Rydberg blockade on a 9-site fragment of the simple cubic lattice, at detuning Δ = 2

Among 9 atoms, the blockaded pairs are 1–2, 1–4, 2–5, 3–5, 4–5, 5–6, 5–7, 5–8, 6–9, 8–9. No such pair may be doubly excited. In units of half the Rabi frequency, H = −Σ σˣᵢ − Δk on the allowed configurations, where k counts excited atoms and Δ = 2. Bound the lowest energy E₀.

Bounds, including those on Hψ/ψ, ⟨k⟩ and the cliques' levels, are rounded outwards (lower ones down, upper ones up). Widths come from the printed bounds.

Keeping the blockade only inside the cliques {1,4}, {2}, {3,5}, {6,9}, {7}, {8} enlarges the space, which can only lower the energy. Each clique is then a superatom whose drive grows as √size, with lowest level −(2 + √(4 + 4×2))/2 > −2.733 and −(2 + √(4 + 4×1))/2 > −2.415, so E₀ ≥ −3×2.733 − 3×2.415 = −15.444.

Off-diagonal elements are ≤ 0, so E₀ ≥ min Hψ/ψ for any ψ > 0 (Barta). The N(k) configurations with k excitations leave at most F(k) atoms free to be excited. Take ψ = 1.72ᵏ. Then Hψ/ψ (last column) is lowest for an excited set that leaves the most free:
k | N | such a set | its free atoms | F | −k/1.72 − 2k − 1.72F ≥
0 | 1 | {} | {1…9} | 9 | −15.48
1 | 9 | {3} | {1,2,4,6,7,8,9} | 7 | −14.63
2 | 26 | {3,7} | {1,2,4,6,8,9} | 6 | −15.49
3 | 35 | {2,3,4} | {6,7,8,9} | 4 | −14.63
4 | 24 | {2,3,4,7} | {6,8,9} | 3 | −15.49
5 | 8 | {2,3,4,6,7} | {8} | 1 | −14.63
6 | 1 | {2,3,4,6,7,8} | {} | 0 | −15.49
So this ψ gives E₀ ≥ −15.49. From above, ψ = 2.7ᵏ weights the rows by N×7.29ᵏ ≈ 1, 65.6, 1382, 13,560, 67,783, 164,713, 150,095. The unrounded weights give ⟨k⟩ ≥ 5.127, so E₀ ≤ −(2 + 2/2.7)⟨k⟩ ≤ −14.05.

Now let ψ be any function of k. Barta gives E₀ ≥ −15.06 if every ratio r(k) = ψ(k+1)/ψ(k) has F(k)r(k) ≤ 15.06 − 2k − k/r(k−1). Rounding each down:
  r(0) = 15.06/9 → 1.673
  r(1) = (15.06 − 2 − 1/1.673)/7 → 1.78
  r(2) = (15.06 − 4 − 2/1.78)/6 → 1.656
  r(3) = (15.06 − 6 − 3/1.656)/4 → 1.812
  r(4) = (15.06 − 8 − 4/1.812)/3 → 1.617
  r(5) = (15.06 − 10 − 5/1.617)/1 → 1.967
and finally 15.06 − 12 − 6/1.967 ≈ 0.0097 ≥ 0. This is a tridiagonal eigenproblem with squared off-diagonals (k+1)F(k) = 9, 14, 18, 16, 15, 6. Rayleigh's upper bound replaces F(k) by its mean (k+1)N(k+1)/N(k), giving 9, 2²×26/9 ≈ 11.6, 3²×35/26 ≈ 12.1, 4²×24/35 ≈ 11.0, 5²×8/24 ≈ 8.33, 6²×1/8 ≈ 4.50.

Or each excited atom brings its own factor:
atoms | neighbours | factor | true occupation ≈
3, 7 | 3: {5} | 2.27 | 0.85
1, 9 | 1: {2,4} | 0.35 | 0.003
2, 4, 6, 8 | 2: {1,5} | 2.27 | 0.85
5 | 5: {2,3,4,6,7,8} | 0.35 | <0.0001
Of the 104 configurations, none is worse than the first of these three:
  none excited, all free: −3×0.35 − 6×2.27 ≥ −14.670
  {3,7} excited, {1,2,4,6,8,9} free: −4 − 2/2.27 − 2×0.35 − 4×2.27 ≥ −14.662
  {2,3,4,7} excited, {6,8,9} free: −8 − 4/2.27 − 2×2.27 − 0.35 ≥ −14.653
So E₀ ≥ −14.670, against −15.49 with one factor.

Barta's and Rayleigh's bounds, each optimized separately, with parameters counted after symmetry and widths relative to the 2.50165 that driving provably gains below −12:
  ψ(k), from the two tridiagonal eigenvalues (6 parameters): [−15.0568, −14.0625], 40%
  a factor per excited atom (4 parameters): [−14.6461, −14.5008], 5.8%
  × a function of k (9 parameters): [−14.5735, −14.5009], 2.9%
  × a factor per free atom (12 parameters): [−14.50177, −14.50165], 0.0048%
  × second-neighbour pair factors (15 parameters): [−14.50169, −14.50165], 0.0016%
  eigenvector (all 104 configurations): [−14.50166, −14.50165]

Eigenvectors also give E₀ ≥ −13.2466 at Δ = 1.75 and −15.7926 at 2.25. By concavity in Δ, the ground state's ⟨k⟩ lies between 4(14.50165 − 13.2466) = 5.0202 and 4(15.7926 − 14.50165) = 5.1638. So a measurement finds the one maximum independent set with probability ≥ ⟨k⟩ − 5 ≥ 0.0202 (numerically 0.38).